Weighted clusters for the spin-1/2 Heisenberg model on the stacked J₁–J₂ square lattice, J = (1, 1, 1)

Spins 1/2 sit on the infinite stacked J₁–J₂ square lattice (identical layers directly above each other). Its 3D cell has one site (A), and A(1,0,0) is A shifted by (1,0,0) cells. Each cell's five bonds form three symmetry classes:
class 1, J₁ = 1: A–A(1,0,0), A–A(0,1,0) (in a layer, making sheets)
class 2, J₂ = 1: A–A(1,1,0), A–A(1,−1,0) (in a layer, making sheets)
class 3, J₃ = 1: A–A(0,0,1) (between layers, making chains)
H = Σ J Sᵢ·Sⱼ counts each bond once, with ħ = 1. Bound the ground-state energy per site, e.

Bounds are rounded outwards (lower ones down, upper ones up). Unless stated otherwise, gaps and percentages come from the printed numbers.

Let c₁, c₂, c₃ be the means of ⟨S·S⟩ over each class. Then e = 2c₁ + 2c₂ + c₃. Adding angular momenta shows 4c₁ + 4c₂ + 2c₃ ≥ −3 on a ten-arm star. Multiplying by 0.5 gives e ≥ −1.5000.

Any state bounds e from above. These repeat a unit along the given cell vectors, perhaps with commuting or disjoint gates on top, so that interval arithmetic can evaluate them on the infinite lattice.
optimized unit | repeated by | e ≤
two unentangled spins | (1,0,0) (0,1,1) (0,1,−1) | −0.75 + 10⁻⁶
two spins with 10 commuting gates exp(−iθSᶻSᶻ), one a bond, in local axes | (1,0,0) (0,1,1) (0,1,−1) | −0.9034
one 16-site cluster | (2,2,0) (2,−2,0) (0,0,2) | −0.8454
one 16-site cluster joined by four 4-site gates | (2,2,0) (2,−2,0) (0,0,2) | −0.8891

For Anderson's cluster bound, spread one cell's total couplings, 2 for c₁, 2 for c₂ and 1 for c₃, over the matching terms in a cluster, to make an operator W. Averaged over its symmetry copies, ⟨W⟩ = e in the ground state, so e ≥ λ for its lowest eigenvalue λ. The weights can be tuned, and other terms added with weights that cancel over equivalent places, since neither changes that average. These are six of 50 clusters tried with tuned weights, each the best trade-off of bound and simplicity in its size range, except IV, picked as a weaker contrast:
I, a class-3 bond with five of its 18 neighbours: A, A(0,0,1), A(−1,0,0), A(0,1,0), A(0,−1,0), A(−1,1,0), A(−1,−1,0)
II, a triangle with six of its 18 neighbours: A, A(1,0,0), A(0,−1,0), A(1,−1,0), A(−1,1,0), A(−1,0,0), A(0,1,0), A(0,0,1), A(0,0,−1)
III, A with its ten neighbours: A, A(0,0,1), A(0,0,−1), A(1,0,0), A(−1,0,0), A(0,1,0), A(0,−1,0), A(1,1,0), A(1,−1,0), A(−1,1,0), A(−1,−1,0)
IV, a class-3 bond with ten of its 18 neighbours: A, A(0,0,1), A(0,0,−1), A(0,0,2), A(1,0,0), A(−1,0,0), A(0,1,0), A(0,−1,0), A(1,0,1), A(−1,0,1), A(0,1,1), A(0,−1,1)
V, A with its ten neighbours and two further sites: A, A(0,0,1), A(0,0,−1), A(0,0,2), A(0,0,−2), A(1,0,0), A(−1,0,0), A(0,1,0), A(0,−1,0), A(1,1,0), A(1,−1,0), A(−1,1,0), A(−1,−1,0)
VI, a class-1 bond with its 14 neighbours: A, A(1,0,0), A(−1,0,0), A(2,0,0), A(0,1,0), A(0,−1,0), A(1,1,0), A(1,−1,0), A(−1,1,0), A(−1,−1,0), A(2,1,0), A(2,−1,0), A(0,0,1), A(0,0,−1), A(1,0,1), A(1,0,−1)

The table has certified lower bounds on e, with the number of free weights in brackets. The gap is from a row's best bound to the best trial state's energy, relative to that energy's magnitude, 0.9034.
cluster | sites | bonds by class | equal weights | tuned weights | added pair terms | added four-site terms | gap | seconds
I | 7 | 7+4+1 | −1.4600 | −1.2783 (4) | −1.2783 (6) | −1.2596 (20) | 39% | 0.1
II | 9 | 8+6+2 | −1.3190 | −1.1915 (3) | none free | −1.1906 (10) | 32% | 0.3
III | 11 | 12+8+2 | −1.2068 | −1.0443 (2) | −1.0405 (3) | −1.0306 (11) | 14% | 0.6
IV | 12 | 8+8+7 | −1.3288 | −1.3049 (2) | −1.2962 (3) | −1.2910 (10) | 43% | 0.9
V | 13 | 12+8+4 | −1.3102 | −1.0442 (3) | −1.0401 (5) | −1.0302 (13) | 14% | 2
VI | 16 | 19+12+4 | −1.2490 | −1.0340 (8) | −1.0289 (18) | not run | 14% | 18
On VI, tuned weights close 62% of the gap from −1.2490 and added pair terms 1.5%. The 11 sites of III beat the 12 of IV by 0.2604.

Number the sites of VI from 1 to 16. Each row's terms share its weight evenly.
for | terms | equal weight | mean in a ground state of that W | tuned weight
c₁ | 1–2 | 2/19 | −0.206 | 0.333
c₁ | 1–3, 2–4 | 4/19 | −0.143 | 0.299
c₁ | 1–5, 1–6, 2–7, 2–8 | 8/19 | 0.173 | 0.842
c₁ | 3–9, 3–10, 4–11, 4–12 | 8/19 | 0.180 | 0.154
c₁ | 5–7, 6–8 | 4/19 | −0.256 | 0.148
c₁ | 5–9, 6–10, 7–11, 8–12 | 8/19 | −0.356 | 0.21
c₁ | 13–15, 14–16 | 4/19 | −0.466 | 0.014
c₂ | 1–7, 1–8, 2–5, 2–6 | 2/3 | −0.241 | 1
c₂ | 1–9, 1–10, 2–11, 2–12 | 2/3 | −0.304 | 0.917
c₂ | 3–5, 3–6, 4–7, 4–8 | 2/3 | −0.465 | 0.083
c₃ | 1–13, 1–14, 2–15, 2–16 | 1 | −0.370 | 1
Equal weights let c₁ be −0.466 on 13–15 but 0.180 on the equivalent 3–9. Tuning gives these two terms the weights 0.0070 and 0.039, and both means become −0.040 in a mixture of the tuned W's lowest states. For total Sᶻ = 0, 1, 2, 3, 4, W's lowest levels are −1.0343, −1.0337, −1.0337, −1.0337, −1.0337, and no other sector goes below the least of them. With these rounded weights, interval Cholesky factorization proves W ≥ −1.0343, so e ≥ −1.0343. The table's −1.0340 comes from a separate certificate, with the weights tuned to seven decimals.

That optimum still tells apart operators that the lattice makes equivalent. Added terms equalize the sets (a), (b) and (c) in turn, each the best of up to four tried, using seven of the ten further free weights.
set | added terms | mean just before its turn | weight
(a) | S·S on 1–4, 2–3 | 0.229 | −0.445
(a) | S·S on 5–6, 7–8 | 0.224 | 0.13
(a) | S·S on 5–11, 6–12, 7–9, 8–10 | 0.238 | 0.19
(a) | S·S on 9–10, 11–12 | 0.241 | 0.125
(b) | S·S on 1–11, 1–12, 2–9, 2–10 | 0.020 | −0.039
(b) | S·S on 3–7, 3–8, 4–5, 4–6 | 0.018 | −0.099
(b) | S·S on 5–8, 6–7 | 0.030 | 0.074
(b) | S·S on 5–10, 6–9, 7–12, 8–11 | 0.028 | 0.064
(c) | S·S on 3–4 | −0.042 | −0.031
(c) | S·S on 9–11, 10–12 | 0.007 | 0.031
The eleven earlier weights are now 0.324, 0.307, 0.916, 0.205, 0.103, 0.138, 0.007, 1.006, 0.933, 0.061, 1. With this rounding, W ≥ −1.0299, so e ≥ −1.0299, a gain of 0.0044. With unrounded weights, the three steps bring 54.6%, 27.8% and 17.6% of the gain. The table's −1.0289 comes from a separate certificate, with all 18 free weights tuned to seven decimals.

The best lower bound is the table's entry for VI with added pair terms, whose certificate isn't printed. So −1.0289 ≤ e ≤ −0.9034, which is 0.1534 to 0.2789 below the unentangled state's −0.75. Diagonalizing 16 sites with periods (2,−1,−1) (1,2,1) (0,2,−2) gives an uncertified −0.6829, which the upper bound rules out for the infinite lattice.
uncertified mean | optimum of cluster VI | best trial state | difference × coefficient in e
c₁ | −0.0344 | −0.0213 | 0.0262
c₂ | −0.3104 | −0.2831 | 0.0546
c₃ | −0.3392 | −0.2948 | 0.0444
The last column adds up to 0.1252, which differs from cluster VI's gap of 0.1255 owing to rounding.

Retuning cluster V, without added terms, at other values of J₂ gives these bounds, beside its uncertified means:
J₂ | e ≥ | c₁ | c₂ | c₃
0.25 | −0.8746 | −0.33 | 0.24 | −0.33
0.5 | −0.8218 | −0.18 | −0.07 | −0.39
0.75 | −0.9054 | −0.08 | −0.24 | −0.37
1.25 | −1.2023 | −0.04 | −0.33 | −0.31
1.5 | −1.3704 | −0.03 | −0.34 | −0.29
2 | −1.7213 | −0.02 | −0.36 | −0.26
Used as a trial state at another J₂, the original ground state has energy e + (2c₂)(J₂ − 1), which can't be below that row's bound. Since e ≤ −0.9034, J₂ = 2 gives c₂ ≥ (−1.7213 + 0.9034)/2 ≥ −0.409 and J₂ = 0.5 gives c₂ ≤ (−0.8218 + 0.9034)/(−1) ≤ −0.081.